Density-matrix bounds for acrylonitrile (H₂CCHCN) as the C1–C2 bond stretches, (8e, 8o)

The model geometry is planar Cs, with these bond lengths in Å: C1–C2 1.33; C2–C3 1.41; C3–N 1.15; C1–H1 1.08; C1–H2 1.08; C2–H3 1.09. Angles: C2–C3–N 180°, C3–C2–C1 123°, H3–C2–C1 122°, H1–C1–C2 122°, H2–C1–C2 122°. Dihedral: C3–C2–C1–H1 0°. From there C1–C2 is set to r = 1.1, 1.33, 1.6, 1.9, 2.3, 2.7 and 3.3 Å, the pieces moving rigidly. At each point H is the Coulomb Hamiltonian of 8 electrons in the 8 natural orbitals of a ¹A′ CASSCF/cc-pVDZ solution, with 10 inner orbitals (9 a′, 1 a″) kept full. This finite model is defined by its integrals in double precision, and its lower bounds say nothing about the continuum.

Orbitals at 1.33 Å (Cs labels; main atomic weights):
1 (a′): σ(C1–C2); C2 2s 23%, C1 2s 21%, C1 2p 20%
2 (a′): σ(C1–H2); C1 2p 31%, H2 1s 30%, H3 1s 14%
3 (a′): σ(C1–C2, C2–H3); C2 2p 46%, C1 2p 24%
4 (a″): π(C1–C2); C2 2p 51%, C1 2p 46%
5 (a″): π*(C1–C2); C1 2p 53%, C2 2p 44%
6 (a′): σ*(C–C, C–H); C2 2s 29%, H3 1s 21%, C1 2s 20%
7 (a′): σ*(C1–H2, C2–H3); H2 1s 29%, H3 1s 25%, C1 2s 14%
8 (a′): σ*(C1–C2, C1–H2); C1 2p 36%, C2 2p 28%, H2 1s 14%

E(r) is H's lowest singlet eigenvalue, in millihartree (mEh) from −169.779 hartree. The correlation energy will mean its depth below the restricted Hartree–Fock solution of H that is reached from Φ, the closed-shell determinant of these orbitals with most weight in that state. How do the lower bounds hold up along this path, and do MP2 or coupled cluster fall below them?

Energy bounds are rounded outwards (lower ones down, upper ones up), and MP2, CCSD and CCSD(T) energies towards E. The bounds' gaps, and the percentages that follow, come from the printed numbers.

⟨H⟩ is linear in the one- and two-electron density matrices (the moments), so its minimum under conditions that every state obeys is a lower bound, here certified in interval arithmetic. The minimizing moments are called the optimum. With annihilators a, occupations n = a†a and their total N, ⟨B†B⟩ ≥ 0 for any linear combination B of monomials aa (D), a†a† (Q) or a†a (G). For aaa (T1) or a†aa (T2), the three-electron terms cancel in ⟨B†B + BB†⟩ ≥ 0. The moments are spin-invariant, and obey the sum rules ⟨X(N − 8)⟩ = ⟨XS_z⟩ = 0 for X = 1 or a†a.

Full CI gives the trial state Ψ (¹A′), which is numerically exact, so the gaps below are the lower bounds' own slack.
r | natural occupations | weight of Φ | correlation energy | E ≤
1.1 Å | 1.99 1.98 1.98 1.96 0.04 0.02 0.02 0.01 | 0.96 | 77.4 | 21.102
1.33 Å | 1.98 1.98 1.98 1.93 0.07 0.02 0.02 0.02 | 0.94 | 94.8 | −95.059
1.6 Å | 1.98 1.98 1.96 1.86 0.14 0.04 0.02 0.02 | 0.89 | 121 | −56.926
1.9 Å | 1.98 1.98 1.92 1.71 0.29 0.08 0.02 0.02 | 0.81 | 159 | 24.641
2.3 Å | 1.98 1.98 1.79 1.42 0.58 0.21 0.02 0.02 | 0.62 | 214 | 106.720
2.7 Å | 1.98 1.98 1.54 1.18 0.82 0.46 0.02 0.02 | 0.42 | 230 | 145.693
3.3 Å | 1.98 1.98 1.23 1.05 0.95 0.77 0.02 0.02 | 0.26 | 242 | 161.799

Lower bounds, with each gap as a share of the correlation energy:
r | DQ | DQG | DQG+T1 | DQG+T1+T2
1.1 Å | −253 (354%) | 12.80 (11%) | 19.332 (2.3%) | 20.963 (0.18%)
1.33 Å | −647 (582%) | −104.33 (9.8%) | −97.13 (2.2%) | −95.292 (0.25%)
1.6 Å | −1165 (916%) | −68.29 (9.4%) | −59.84 (2.4%) | −57.390 (0.38%)
1.9 Å | −1477 (944%) | 10.43 (8.9%) | 20.65 (2.5%) | 23.748 (0.56%)
2.3 Å | −1732 (859%) | 92.44 (6.7%) | 102.44 (2.0%) | 105.597 (0.52%)
2.7 Å | −1929 (902%) | 133.72 (5.2%) | 142.71 (1.3%) | 145.096 (0.26%)
3.3 Å | −2177 (966%) | 155.16 (2.7%) | 160.478 (0.55%) | 161.677 (0.050%)
mean seconds | 0.1 | 0.2 | 0.5 | 3.9

Next is the DQG optimum, uncertified. An eigenvalue is the least value of a condition's mean square over B with coefficients of norm 1 (– if above −10⁻⁵).
r | DQG gap | largest difference from Ψ's occupations | T1 eigenvalue | T2 eigenvalue | gap closed by T1
1.1 Å | 8.302 | 0.0062 | −0.0036 | −0.0052 | 79%
1.33 Å | 9.271 | 0.011 | −0.0044 | −0.0067 | 78%
1.6 Å | 11.364 | 0.017 | −0.0068 | −0.011 | 74%
1.9 Å | 14.211 | 0.011 | −0.011 | −0.020 | 72%
2.3 Å | 14.28 | 0.024 | −0.019 | −0.032 | 70%
2.7 Å | 11.973 | 0.045 | −0.042 | −0.069 | 75%
3.3 Å | 6.639 | 0.066 | −0.050 | −0.083 | 80%

At 1.33 Å, Ψ has the leading weights |22220000⟩ 0.938, |22202000⟩ 0.027, |12211100⟩ 0.0046 (digits are occupations of that point's natural orbitals, in order). The DQG optimum violates T1, for example on orbitals 3 [σ(C1–C2, C2–H3)], 7 [σ*(C1–H2, C2–H3)] and 8 [σ*(C1–C2, C1–H2)]. For B = a₈↑a₇↑a₃↑ (braces are anticommutators), {B†, B} = n₃↑n₇↑n₈↑ + (1−n₃↑)(1−n₇↑)(1−n₈↑) = 1 − n₃↑ − n₇↑ − n₈↑ + n₃↑n₇↑ + n₃↑n₈↑ + n₇↑n₈↑ has the mean 0.0020 in Ψ, but −0.0016 in that optimum. Alone, this inequality gives E ≥ −104.27, closing 0.6% of the gap.

That optimum also violates T2, for example on orbitals 2 [σ(C1–H2)], 3 [σ(C1–C2, C2–H3)] and 8 [σ*(C1–C2, C1–H2)]. Take B₁ = a†₂↓a₈↑a₃↑ and B₂ = a†₃↓a₈↑a₃↑.
rounded mean of | Ψ | DQG
{B₁†, B₁} = (1−n₂↓)n₃↑n₈↑ + n₂↓(1−n₃↑)(1−n₈↑) = n₂↓ − n₂↓n₃↑ − n₂↓n₈↑ + n₃↑n₈↑ | 0.0049 | 0.0012
{B₂†, B₂} = n₃↑(1−n₃↓)n₈↑ + (1−n₃↑)n₃↓(1−n₈↑) | 0.0040 | 0.0007
{B₁†, B₂} = −[n₃↑n₈↑ − (1−n₃↑)(1−n₈↑)]a†₃↓a₂↓ = (1 − n₃↑ − n₈↑)a†₃↓a₂↓ | −0.0018 | −0.0016
In the last column the cross term's size exceeds the Cauchy–Schwarz limit √(0.0012×0.0007) = 0.0009. For B = B₁ + B₂, ⟨B†B + BB†⟩ = 0.0012 + 0.0007 − 2×0.0016 = −0.0013, against 0.0053 in Ψ. Alone, this 2×2 block gains next to nothing.

At 2.3 Å, where the DQG gap is largest in mEh, Ψ has the leading weights |22220000⟩ 0.621, |22202000⟩ 0.222, |22111100⟩ 0.064. The DQG optimum violates T2, for example on orbitals 3 [σ(C1–C2)], 4 [π(C1–C2)], 5 [π*(C1–C2)] and 6 [σ*(C1–C2)]. Take B₁ = a†₄↓a₅↑a₃↑ and B₂ = a†₃↓a₆↑a₃↑.
rounded mean of | Ψ | DQG
{B₁†, B₁} = n₃↑(1−n₄↓)n₅↑ + (1−n₃↑)n₄↓(1−n₅↑) = n₄↓ − n₃↑n₄↓ + n₃↑n₅↑ − n₄↓n₅↑ | 0.271 | 0.282
{B₂†, B₂} = n₃↑(1−n₃↓)n₆↑ + (1−n₃↑)n₃↓(1−n₆↑) | 0.039 | 0.013
{B₁†, B₂} = −[n₃↑ + (1−n₃↑)]a†₃↓a†₅↑a₆↑a₄↓ = −a†₃↓a†₅↑a₆↑a₄↓ | 0.095 | 0.081
In the last column the cross term's size exceeds the Cauchy–Schwarz limit √(0.282×0.013) = 0.061. For B = B₁ − 3B₂, ⟨B†B + BB†⟩ = 0.282 + 9×0.013 − 6×0.081 = −0.087, against 0.052 in Ψ. Alone, this 2×2 block gives E ≥ 92.93, closing 3.4% of the gap.

That optimum also violates T1, for example on orbitals 3 [σ(C1–C2)], 4 [π(C1–C2)], 5 [π*(C1–C2)] and 6 [σ*(C1–C2)]. Take B₁ = a₅↑a₃↓a₃↑ and B₂ = a₆↑a₄↓a₃↑.
rounded mean of | Ψ | DQG
{B₁†, B₁} = n₃↑n₃↓n₅↑ + (1−n₃↑)(1−n₃↓)(1−n₅↑) = 1 − n₃↑ − n₃↓ − n₅↑ + n₃↑n₃↓ + n₃↑n₅↑ + n₃↓n₅↑ | 0.270 | 0.284
{B₂†, B₂} = n₃↑n₄↓n₆↑ + (1−n₃↑)(1−n₄↓)(1−n₆↑) | 0.040 | 0.015
{B₁†, B₂} = [n₃↑ + (1−n₃↑)]a†₃↓a†₅↑a₆↑a₄↓ = a†₃↓a†₅↑a₆↑a₄↓ | −0.095 | −0.081
In the last column the cross term's size exceeds the Cauchy–Schwarz limit √(0.284×0.015) = 0.065. For B = B₁ + 3B₂, ⟨B†B + BB†⟩ = 0.284 + 9×0.015 − 6×0.081 = −0.067, against 0.060 in Ψ. Alone, this 2×2 block gives E ≥ 92.66, closing 1.5% of the gap.

At 3.3 Å, Ψ has the leading weights |22220000⟩ 0.262, |22202000⟩ 0.228, |22111100⟩ 0.223. The DQG optimum violates T2, for example on orbitals 3 [σ(C1–C2)], 4 [π(C1–C2)], 5 [π*(C1–C2)] and 6 [σ*(C1–C2)]. Take B₁ = a†₃↓a₄↓a₄↑ and B₂ = a†₆↑a₅↑a₄↑.
rounded mean of | Ψ | DQG
{B₁†, B₁} = (1−n₃↓)n₄↑n₄↓ + n₃↓(1−n₄↑)(1−n₄↓) = n₃↓ − n₃↓n₄↑ − n₃↓n₄↓ + n₄↑n₄↓ | 0.374 | 0.466
{B₂†, B₂} = n₄↑n₅↑(1−n₆↑) + (1−n₄↑)(1−n₅↑)n₆↑ | 0.152 | 0.032
{B₁†, B₂} = [n₄↑ + (1−n₄↑)]a†₄↓a†₆↑a₅↑a₃↓ = a†₄↓a†₆↑a₅↑a₃↓ | −0.236 | −0.176
In the last column the cross term's size exceeds the Cauchy–Schwarz limit √(0.466×0.032) = 0.122. For B = B₁ + 2B₂, ⟨B†B + BB†⟩ = 0.466 + 4×0.032 − 4×0.176 = −0.110, against 0.038 in Ψ. Alone, this 2×2 block, the better of two tried, gives E ≥ 155.41, closing 3.8% of the gap.

MP2, CCSD (iterated from the CISD amplitudes) and CCSD(T) are floating-point values for the same H, on the restricted Hartree–Fock solution that Φ relaxes to. A value below a lower bound is marked with the first rung that shows it. A – means that the method was not run, the reference being too poor, or did not converge. Unmarked values lie above E.
r | HOMO–LUMO gap (hartree) | MP2 | CCSD | CCSD(T)
1.1 Å | 0.88 | 40.0 | 21.31 | 21.200
1.33 Å | 0.66 | −72.8 | −94.61 | −94.80
1.6 Å | 0.49 | −29.8 | −55.76 | −56.15
1.9 Å | 0.37 | 58.0 | 27.4 | 26.25
2.3 Å | 0.29 | 226.9 | 119.0 | 43.0 < DQG
2.7 Å | 0.33 | 338.9 | – | –
3.3 Å | 0.33 | 373.5 | – | –
CCSD(T) is below this H's exact energy at 2.3 Å, by at least 105.597 − 43.0 = 62.597 mEh (29% of the correlation energy).

One point's lower bound and another's upper bound enclose E(3.3 Å) − E(1.33 Å), which the trial energies put at 256.858.
conditions | at least | at most | width over that
DQG | 155.16 − (−95.059) = 250.219 | 161.799 − (−104.33) = 266.129 | 6.2%
DQG+T1 | 160.478 − (−95.059) = 255.537 | 161.799 − (−97.13) = 258.929 | 1.3%
DQG+T1+T2 | 161.677 − (−95.059) = 256.736 | 161.799 − (−95.292) = 257.091 | 0.14%
DQG proves that 1.33 Å is the lowest of these points in this orbital space, whereas DQ cannot rule out 1.1 Å, 1.6 Å, 1.9 Å, 2.3 Å, 2.7 Å or 3.3 Å.